Rotating before bounding: the XY model in a field on a single bond

Each site has a spin ½ with Pauli matrices X, Y, Z, and a string is a product of these. Enclose the lowest eigenvalue E₀ of
  (a) H = −X₁X₂ − 2Y₁Y₂ − 2Z₁ − 2Z₂
  (b) H = −X₁X₂ − 2Y₁Y₂ − 2X₁ − 2X₂
  (c) H = 2X₁X₂ + 3Y₁Y₂ − 4Z₁ − 4Z₂
  (d) H = −2X₁X₂ − 4Y₁Y₂ − 3Z₁ − 3Z₂

Bounds, including intermediate ones, are rounded outwards (lower ones down, upper ones up). Percentages come from the rounded numbers as printed.

(a) A sum Σ aP of mutually anticommuting strings squares to Σ a², so it is at least −√(Σ a²). Splitting the terms into such groups,
  −2Z₁ − X₁X₂ ≥ −√(4 + 1) = −√5
  −2Z₂ − 2Y₁Y₂ ≥ −√(4 + 4) = −2√2
and E₀ ≥ −2√2 − √5 ≥ −5.0645.

A unitary U = exp(iθG/2) keeps the spectrum but changes this bound, so G and θ can be chosen to improve it. A string P that anticommutes with G becomes U†PU = cP + i·sPG, where c = cos θ and s = sin θ. G = Y₁X₂ with c = 0.6, s = 0.8 sends
  −X₁X₂ → −0.6X₁X₂ + 0.8Z₁, −2Y₁Y₂ → −1.2Y₁Y₂ − 1.6Z₂, −2Z₁ → −1.2Z₁ − 1.6X₁X₂, −2Z₂ → −1.2Z₂ + 1.6Y₁Y₂
and gives H′ = −2.2X₁X₂ − 0.4Z₁ + 0.4Y₁Y₂ − 2.8Z₂.

Grouping again,
  −0.4Z₁ + 0.4Y₁Y₂ ≥ −0.566
  −2.2X₁X₂ − 2.8Z₂ ≥ −3.561
so E₀ ≥ −4.127.

For an upper bound, use the original H and take the state (unnormalized, with Z = 1 on ↑):
  7|↑↑⟩ − |↓↓⟩ on sites 1 and 2, with ⟨Z₁⟩ = ⟨Z₂⟩ = 24/25, ⟨X₁X₂⟩ = −7/25, ⟨Y₁Y₂⟩ = 7/25
This gives ⟨H⟩ = 7/25 − 2·(7/25) − 2·(24/25) − 2·(24/25) = −4.12.

Hence −4.127 ≤ E₀ ≤ −4.12, a gap of 0.17% of the trial energy's depth below the spectrum's mean (at 0). Numerically (uncertified) E₀ ≈ −4.12311, so the lower bound has 56% of the slack.

(b) Grouping the terms,
  −2X₂ − 2Y₁Y₂ ≥ −√(4 + 4) = −2√2
  −2X₁ − X₁X₂ ≥ −3 (term by term)
and E₀ ≥ −3 − 2√2 ≥ −5.8285.

G = Y₁Z₂ with c = 0.6, s = −0.8 sends
  −2Y₁Y₂ → −1.2Y₁Y₂ − 1.6X₂, −2X₁ → −1.2X₁ − 1.6Z₁Z₂, −2X₂ → −1.2X₂ + 1.6Y₁Y₂
and gives H′ = −X₁X₂ + 0.4Y₁Y₂ − 2.8X₂ − 1.2X₁ − 1.6Z₁Z₂.

Grouping again,
  −1.2X₁ + 0.4Y₁Y₂ ≥ −1.265
  −2.8X₂ − 1.6Z₁Z₂ ≥ −3.225
  −X₁X₂ ≥ −1
so E₀ ≥ −5.49.

For an upper bound, use the original H and take the state:
  3|↑↑⟩ + 5|↑↓⟩ + 5|↓↑⟩ + 3|↓↓⟩ on sites 1 and 2, with ⟨X₁⟩ = ⟨X₂⟩ = 15/17, ⟨X₁X₂⟩ = 1, ⟨Y₁Y₂⟩ = 8/17
This gives ⟨H⟩ = −1 − 2·(8/17) − 2·(15/17) − 2·(15/17) = −93/17 ≤ −5.4705.

Hence −5.49 ≤ E₀ ≤ −5.4705, a gap of 0.36% of the trial energy's depth below the spectrum's mean (at 0). Numerically E₀ ≈ −5.4721, so the lower bound has 92% of the slack.

(c) Grouping the terms,
  −4Z₁ + 2X₁X₂ ≥ −√(16 + 4) = −2√5
  −4Z₂ + 3Y₁Y₂ ≥ −√(16 + 9) = −5
and E₀ ≥ −5 − 2√5 ≥ −9.4722.

G = Y₁X₂ with c = 0.6, s = −0.8 sends
  2X₁X₂ → 1.2X₁X₂ + 1.6Z₁, 3Y₁Y₂ → 1.8Y₁Y₂ − 2.4Z₂, −4Z₁ → −2.4Z₁ + 3.2X₁X₂, −4Z₂ → −2.4Z₂ − 3.2Y₁Y₂
and gives H′ = 4.4X₁X₂ − 0.8Z₁ − 1.4Y₁Y₂ − 4.8Z₂.

Grouping again,
  −0.8Z₁ − 1.4Y₁Y₂ ≥ −1.613
  4.4X₁X₂ − 4.8Z₂ ≥ −6.512
so E₀ ≥ −8.125.

For an upper bound, use the original H and take the state:
  |↑↑⟩ on sites 1 and 2, with ⟨Z₁⟩ = ⟨Z₂⟩ = 1, ⟨X₁X₂⟩ = ⟨Y₁Y₂⟩ = 0
This gives ⟨H⟩ = −4 − 4 = −8.

Hence −8.125 ≤ E₀ ≤ −8, a gap of 1.6% of the trial energy's depth below the spectrum's mean (at 0). Numerically E₀ ≈ −8.0623, so the lower bound has 50% of the slack.

(d) Grouping the terms,
  −3Z₁ − 2X₁X₂ ≥ −√(9 + 4) = −√13
  −3Z₂ − 4Y₁Y₂ ≥ −√(9 + 16) = −5
and E₀ ≥ −5 − √13 ≥ −8.6056.

G = Y₁X₂ with c = 0.6, s = 0.8 sends
  −2X₁X₂ → −1.2X₁X₂ + 1.6Z₁, −4Y₁Y₂ → −2.4Y₁Y₂ − 3.2Z₂, −3Z₁ → −1.8Z₁ − 2.4X₁X₂, −3Z₂ → −1.8Z₂ + 2.4Y₁Y₂
and gives H′ = −3.6X₁X₂ − 0.2Z₁ − 5Z₂.

Grouping again,
  −0.2Z₁ ≥ −0.2
  −3.6X₁X₂ − 5Z₂ ≥ −6.162
so E₀ ≥ −6.362.

For an upper bound, use the original H and take the state:
  6|↑↑⟩ − |↓↓⟩ on sites 1 and 2, with ⟨Z₁⟩ = ⟨Z₂⟩ = 35/37, ⟨X₁X₂⟩ = −12/37, ⟨Y₁Y₂⟩ = 12/37
This gives ⟨H⟩ = −2·(−12/37) − 4·(12/37) − 3·(35/37) − 3·(35/37) = −234/37 ≤ −6.3243.

Hence −6.362 ≤ E₀ ≤ −6.3243, a gap of 0.60% of the trial energy's depth below the spectrum's mean (at 0). Numerically E₀ ≈ −6.3246, so the lower bound has over 99% of the slack.